Bottom of the lowest band, from local energies, in a square lattice with plane group p4mm

A particle in the infinite continuum has H = −∇² + V, where

V = −0.5 C₁ − 1.5 C₂ − 0.4 C₃
C₁ = cos x + cos y
C₂ = cos x cos y
C₃ = cos 2x cos y + cos x cos 2y

Lengths are in units of a/2π and energies of (2πħ/a)²/2m, for a square of side a. Reciprocal vectors G = (h, j) have integer entries, and |G|² = h² + j². Bound the least energy E₀, which is measured from V's mean.

Bounds are rounded outwards (lower ones down, upper ones up). Percentages come from the printed numbers.

Term by term, V ≥ v = −(0.5×2 + 1.5×1 + 0.4×2) = −3.3. To improve on E₀ ≥ −3.3, write H = (∇ + ∇S)†·(∇ + ∇S) + ε, with S real and periodic. Here ε = V + ∇²S − |∇S|² is the local energy of exp(−S). The first term is nonnegative and annihilates exp(−S), so min ε ≤ E₀ ≤ max ε (Barta).

Build S from C₁, C₂ and C₃. Each symmetrized wave C below has −∇²C = tC, so its coefficient in ∇Cᵢ·∇Cⱼ is that in CᵢCⱼ times (tᵢ + tⱼ − t)/2.

wave | t | size at most
C₁ | 1 | 2
C₂ | 2 | 1
C₃ | 5 | 2
C₄ = cos 2x + cos 2y | 4 | 2
C₅ = cos 2x cos 2y | 8 | 1
C₆ = cos 3x + cos 3y | 9 | 2
C₇ = cos 3x cos y + cos x cos 3y | 10 | 2
C₈ = cos 3x cos 2y + cos 2x cos 3y | 13 | 2
C₉ = cos 4x + cos 4y | 16 | 2
C₁₀ = cos 3x cos 3y | 18 | 1
C₁₁ = cos 4x cos 2y + cos 2x cos 4y | 20 | 2

C₁² = 1 + 2 C₂ + (1/2) C₄, so |∇C₁|² = 1 − (1/2) C₄
C₁C₂ = (1/2) C₁ + (1/2) C₃, so ∇C₁·∇C₂ = (1/2) C₁ − (1/2) C₃
C₁C₃ = C₂ + (1/2) C₄ + C₅ + (1/2) C₇, so ∇C₁·∇C₃ = 2 C₂ + (1/2) C₄ − C₅ − C₇
C₂² = 1/4 + (1/4) C₄ + (1/4) C₅, so |∇C₂|² = 1/2 − (1/2) C₅
C₂C₃ = (1/4) C₁ + (1/4) C₃ + (1/4) C₆ + (1/4) C₈, so ∇C₂·∇C₃ = (3/4) C₁ + (1/4) C₃ − (1/4) C₆ − (3/4) C₈
C₃² = 1/2 + (1/2) C₂ + (1/4) C₄ + (1/2) C₇ + (1/4) C₉ + (1/2) C₁₀ + (1/4) C₁₁, so |∇C₃|² = 5/2 + 2 C₂ + (3/4) C₄ − (3/4) C₉ − 2 C₁₀ − (5/4) C₁₁

For S = s₁C₁ + s₂C₂ + s₃C₃, ε has mean −s₁² − 0.5 s₂² − 2.5 s₃², and its terms include C₁ times −0.5 − s₁ − s₁s₂ − 1.5 s₂s₃, C₂ times −1.5 − 2 s₂ − 4 s₁s₃ − 2 s₃² and C₃ times −0.4 − 5 s₃ + s₁s₂ − 0.5 s₂s₃.

The coefficients −0.5, −0.75 and −0.08 would make ∇²S cancel V. Tuned for a term-by-term estimate, S = −0.46 C₁ − 0.76 C₂ − 0.01 C₃ gives
ε = −0.50065 − 0.401 C₁ + 0.0014 C₂ − 0.0042 C₃ + 0.101125 C₄ + 0.298 C₅ + 0.0038 C₆ + 0.0092 C₇ + 0.0114 C₈ + 0.000075 C₉ + 0.0002 C₁₀ + 0.000125 C₁₁.
The waves add up to at most 1.3615 in size, so E₀ ≥ −1.863.

Tuned for the true minimum, S = −0.63 C₁ − 0.67 C₂ + 0.029 C₃ gives
ε = −0.6234525 − 0.262955 C₁ − 0.088602 C₂ − 0.113185 C₃ + 0.21608925 C₄ + 0.18791 C₅ − 0.009715 C₆ − 0.03654 C₇ − 0.029145 C₈ + 0.00063075 C₉ + 0.001682 C₁₀ + 0.00105125 C₁₁.
At (0, 0), ε ≈ −0.990, and subdivision proves −0.995 ≤ ε ≤ 0.68 everywhere.

Since min ε is concave in S, it can be maximized numerically, and then proved by subdivision. The listed waves join S in order of their terms' sizes in the last ε above. The shortfall is measured from the upper end of −0.9552631 ≤ E₀ ≤ −0.9552630, which Ritz's method and a Schur complement give in 506 fully symmetric functions (the ground state is positive, so it has that symmetry).

waves in S | rounded coefficients of C₁, C₂, C₃ | E₀ ≥ | relative shortfall | time
C₁, C₂ and C₃ | −0.63, −0.67, 0.029 | −0.9923 | 3.9% | 23 ms
+ C₄, C₅ | −0.77, −0.50, −0.006 | −0.9863 | 3.2% | 40 ms
+ C₆, C₇, C₈ | −0.82, −0.53, −0.003 | −0.9674 | 1.3% | 80 ms
+ C₉, C₁₀, C₁₁ | −0.84, −0.56, 0.007 | −0.9605 | 0.55% | 0.1 s
+ 11 more from the previous row's ε | −0.86, −0.60, 0.017 | −0.95580 | 0.056% | 2.1 s
+ 22 more from the previous row's ε | −0.86, −0.60, 0.018 | −0.955278 | 0.0016% | 3.0 s

Add one wave to C₁, C₂ and C₃ and optimize again, for six of the eight others. C₄ with a rounded coefficient of 0.014 gives E₀ ≥ −0.9868 (removing 15% of the shortfall), C₅ with −0.0061 gives −0.9873 (14%), C₆ with −0.0028 gives −0.9908 (4.1%), C₇ with −0.0062 gives −0.9782 (38%), C₈ with −0.0011 gives −0.9865 (16%) and C₁₁ with −0.00059 gives −0.9852 (19%).

Second-order perturbation theory gives −0.5²×1/1 − 1.5²×(1/4)/2 − 0.4²×(1/2)/5 ≈ −0.5473, which is provably too high, by about 43% of |E₀|.